Barta's bound for the XXZ model on an 11-site fragment of the face-centred cubic lattice

For 11 spins 1/2, H = Σ (−SᵢˣSⱼˣ − SᵢʸSⱼʸ + 0.5 SᵢᶻSⱼᶻ) over 18 bonds: 1–2, 1–5, 2–5, 2–6, 3–4, 3–6, 3–7, 4–7, 5–6, 5–8, 5–9, 6–7, 6–9, 6–10, 7–10, 7–11, 8–9, 10–11. Bound the lowest energy E with total Sᶻ = 1/2, and the step from E to the lowest energy with Sᶻ = 3/2.

Bounds are rounded outwards (lower ones down, upper ones up) unless marked “about”, and the stars' minima are rounded down. Errors and the step's range come from the printed bounds.

Every exchange element is −1/2, though the graph has odd loops, so E ≥ min Hψ/ψ for any ψ > 0 on the 462 configurations with 5 spins down. If a counts antiparallel bonds, ψ = 1 has Hψ/ψ = 2.25 − 0.75a. As a is at most 14 and averages 18×2×5×6/(11×10) = 108/11, −8.25 ≤ E ≤ −5.113.

Take ψ = tᵃ with t = 1.16. Exchanging an antiparallel bond's spins adds −½t^(the change in a) to the diagonal energy. The worst configuration at each a:
a | configurations | down spins of the worst | Hψ/ψ
14 | 1 | {1,4,6,8,11} | −1.25 − ½(8t⁻¹ + 6t⁻⁵) ≥ −6.127
13 | 14 | {1,4,6,8,10} | −1 − ½(t + 1 + 6t⁻¹ + 5t⁻³) ≥ −6.268
12 | 60 | {1,3,6,8,10} | −0.75 − ½(2t + 2 + 8t⁻¹) ≥ −6.359
11 | 102 | {2,3,6,8,10} | −0.5 − ½(6t + 3 + 2t⁻¹) ≥ −6.343
10 | 107 | {2,3,6,9,10} | −0.25 − ½(2t³ + 4t + 4) ≥ −6.131
9 | 82 | {1,4,5,8,11} | −½(t⁵ + 6t + 2) ≥ −5.531
8 | 46 | {2,3,5,6,9} | 0.25 − ½(2t⁵ + t² + 5t) ≥ −5.424
7 | 32 | {1,2,3,5,6} | 0.5 − ½(3t³ + 2t² + 2t) ≥ −4.347
6 | 12 | {1,2,4,5,8} | 0.75 − ½(2t⁵ + t³ + t² + 2t) ≥ −3.964
5 | 4 | {1,2,5,6,9} | 1 − ½(t⁵ + 3t³ + t) ≥ −2.972
3 | 2 | {1,2,5,8,9} | 1.5 − ½(t⁵ + 2t³) ≥ −1.112
So E ≥ −6.359. Raising t worsens the row a = 11, and lowering it a = 12. Numerically, those values of a hold 31% and 30% of the true state's weight.

For comparison, a star of d bonds with Sᶻ = m has its lowest level at −Δ/4 − ½√((d+1)²/4 + (Δ² − 1)m²) if |m| ≤ (d − 1)/2, where Δ = 0.5 is the zz coupling. Its polarized states, at Δd/4, lie higher. H is half the sum of the stars of 2, 3, 5 and 6 bonds around every site, with the minima −0.125 − ½√(1.5² − 0.75×0.5²), −0.125 − 4/4, −0.125 − 6/4 and −0.125 − ½√(3.5² − 0.75×0.5²), so E ≥ ½(−4×0.844 − 4×1.125 − 2×1.625 − 1.862) = −6.494.

The eigenvector certifies −5.76866 ≤ E ≤ −5.76865. Barta's and Rayleigh's bounds, each optimized, with parameters counted after symmetry and errors relative to that upper end:
  tᵃ (1 parameter): −6.351 (10%) and −5.637 (2.3%)
  a factor per bond and site (8 parameters): −5.940 (3.0%) and −5.737 (0.55%)
  + pairs at distance 2 (14 parameters): −5.857 (1.5%) and −5.7670 (0.029%)
  + all pairs (14 parameters): −5.857 (1.5%) and −5.7670 (0.029%)
Rayleigh's best t is about 1.286, and at its unrounded value Barta's bound is about −7.3.

With 4 spins down, such functions give [−5.377, −5.2878]. So by them alone the step lies between −5.377 + 5.767 = 0.39 and −5.2878 + 5.857 = 0.5692. That sector's eigenvector certifies [−5.28999, −5.28998], and the two eigenvectors narrow the difference to [0.47866, 0.47868].